A donor in a prolate valley and a magnetic field

The masses along x, y and z are 1, 1 and 5. In effective atomic units H = ½(p_x + A_x)² + ½(p_y + A_y)² + 0.1p_z² − 1/r, with A = 0.025(−y, x, 0) for a field B = 0.05. Enclose E, the second level with L_z = m = 0 and odd parity under z → −z, in the 3D continuum.

Bounds are rounded outwards (lower ones down, upper ones up), and each ε up to which W ≥ 0 is proved is rounded down. Gaps and percentages come from the printed numbers.

Without the attraction the spectrum starts at E₀ = 0.025, the lowest Landau level.

Lowering every inverse mass to 0.2 and dropping the harmonic term leaves a Coulomb level with n = 3, so E ≥ −1/(2·0.2·3²) ≥ −0.2778.

To prove E ≥ ε, show that H − ε has at most one negative eigenvalue. For a share t of the kinetic energy, write H − ε = [t(p² + λ²)/2 − 1/r] + W. The bracket is diagonal in the Sturmians, which are Coulomb functions with the common exponent λ and ⟨1/r⟩ = 1. Its entries are tλn − 1, with n = radial nodes + ℓ + 1, so only the first few are negative. W is a sum of squares ‖Xψ‖². Projecting each Xψ on a few Sturmians can only lower it, and leaves a finite matrix (Bazley–Fox).

Take t = 0.2, λ = 1.4 and ε = −0.1761, so that W = 0.4|p_x − ip_y − 0.025i(x − iy)|² + 0.0000625(x² + y²) + 0.0001 in this sector, where |X|² means X†X. Drop the last term, which is positive. Let c₁ to c₈ be ψ's coefficients on (nℓ) = 2p, 3p, 4p, 4f, 5p, 5f, 6p, 6f. The bracket is nonnegative on all others, and on these it gives
  −0.44c₁² − 0.16c₂² + 0.12c₃² + 0.12c₄² + 0.4c₅² + 0.4c₆² + 0.68c₇² + 0.68c₈².
Projected on n ≤ 4, the term in |p_x − ip_y − 0.025i(x − iy)|² adds
  0.3986(c₁ + 0.4351c₂ − 0.3258c₃ + 1.012c₄ − 0.1958c₅ + 0.3688c₆ + 0.006057c₇ − 0.009713c₈)²
  + 0.3638(c₂ + 0.1085c₃ − 0.06588c₄ − 0.5453c₅ + 1.030c₆ + 0.01613c₇ − 0.02587c₈)².
The term in x² + y² adds
  1.367e-4(c₁ − 1.500c₂ + 0.9487c₃ − 1.265c₄ − 0.2236c₅ + 0.4472c₆)²
  + 2.392e-4(c₂ − 1.897c₃ + 0.7228c₄ + 1.342c₅ − 1.406c₆ − 0.3381c₇ + 0.5421c₈)².
The sum has the diagonal −0.0413, 0.280, 0.168, 0.530, 0.524, 0.841, 0.680, 0.680. Eliminating c₈ down to c₁ gives the pivots 0.680, 0.680, 0.840, 0.459, 0.510, 0.133, 0.012, −0.432. With only one negative pivot, E ≥ −0.1761.

Now every square is projected on n ≤ N + 1 and ℓ ≤ max ℓ + 1. The upper bound is Rayleigh–Ritz's on n ≤ N, with its own λ, and both are checked in interval arithmetic.
N | max ℓ | functions | λ | t | lower | upper | gap/binding | seconds, given λ
3 | 2 | 2 | 1.4 | 0.2 | −0.177 | −0.100 | 0.48 | 0.09
4 | 3 | 4 | 1.4 | 0.19 | −0.167 | −0.112 | 0.34 | 0.09
6 | 5 | 9 | 1.4 | 0.16 | −0.1428 | −0.1310 | 0.073 | 0.09
8 | 7 | 16 | 1.4 | 0.16 | −0.1376 | −0.1351 | 0.016 | 0.1
11 | 10 | 30 | 2 | 0.079 | −0.13631 | −0.13608 | 0.0014 | 0.1
15 | 14 | 56 | 2 | 0.079 | −0.136213 | −0.1361941 | 1.2e-4 | 0.07
21 | 18 | 108 | 2.5 | 0.051 | −0.13620209 | −0.13620112 | 6.0e-6 | 0.1
29 | 22 | 198 | 3 | 0.035 | −0.136201477 | −0.136201405 | 4.5e-7 | 0.2
The binding energy obeys 0.161201405 ≤ E₀ − E ≤ 0.161201477, and relative gaps use its lower end. The earlier lower bounds fall short of the best upper one by 88% (heaviest mass) and 25% (the worked projection).

At N = 15 and ε = −0.136213, W = 0.4605|p_x − ip_y − 0.025i(x − iy)|² + 0.0000246875(x² + y²) + 0.0605p_z² + 0.001238. Without the term in |p_x − ip_y − 0.025i(x − iy)|², the bound is −0.38; without x² + y², the bound is −0.13653; without p_z², the bound is −0.226.

Keeping only the lowest angular momenta, at N = 15 and the same λ, with t searched afresh:
max ℓ | its weight in ψ at N = 29 (uncertified) | lower | upper
1 | 0.8701 | −0.194 | −0.101
3 | 0.1063 | −0.148 | −0.1272
5 | 0.0197 | −0.1380 | −0.1343
7 | 0.0033 | −0.13645 | −0.13587
9 | 4.9e-4 | −0.136242 | −0.136145

At N = 15 and λ = 2, a small t leaves more Sturmians with tλn < 1, and a large t makes W ≥ 0 fail sooner:
t | 1/(tλ) | W ≥ 0 is proved up to ε = | lower
0.008 | 62.5 | 0.0088 | none found
0.02 | 25.0 | −0.0155 | none found
0.04 | 12.5 | −0.0560 | −0.136217
0.079 | 6.33 | −0.1350 | −0.136213
0.13 | 3.85 | −0.2383 | −0.239

The best Ritz function's moments (uncertified) are ⟨1/r⟩ ≈ 0.288, ⟨x² + y²⟩ ≈ 12.7, ⟨z²⟩ ≈ 12.7, ⟨p_x² + p_y²⟩ ≈ 0.138 and ⟨p_z²⟩ ≈ 0.790.

Other levels, bounded the same way:
sector | level | lower | upper | level − E ≥ | ≤
m = 0, even in z | 1 | −0.79075 | −0.79073 | −0.65455 | −0.65452
m = −1, even in z | 1 | −0.18117 | −0.18114 | −0.04497 | −0.04493
m = −1, odd in z | 1 | −0.11405 | −0.11403 | 0.02215 | 0.02218
m = 0, odd in z | 1 | −0.29209 | −0.29208 | −0.15589 | −0.15587

Varying B:
B | E₀ | binding at least | at most
0.015 | 0.0075 | 0.14753 | 0.14754
0.035 | 0.0175 | 0.15579 | 0.15580
0.05 | 0.025 | 0.16120 | 0.16121
0.07 | 0.035 | 0.16756 | 0.16757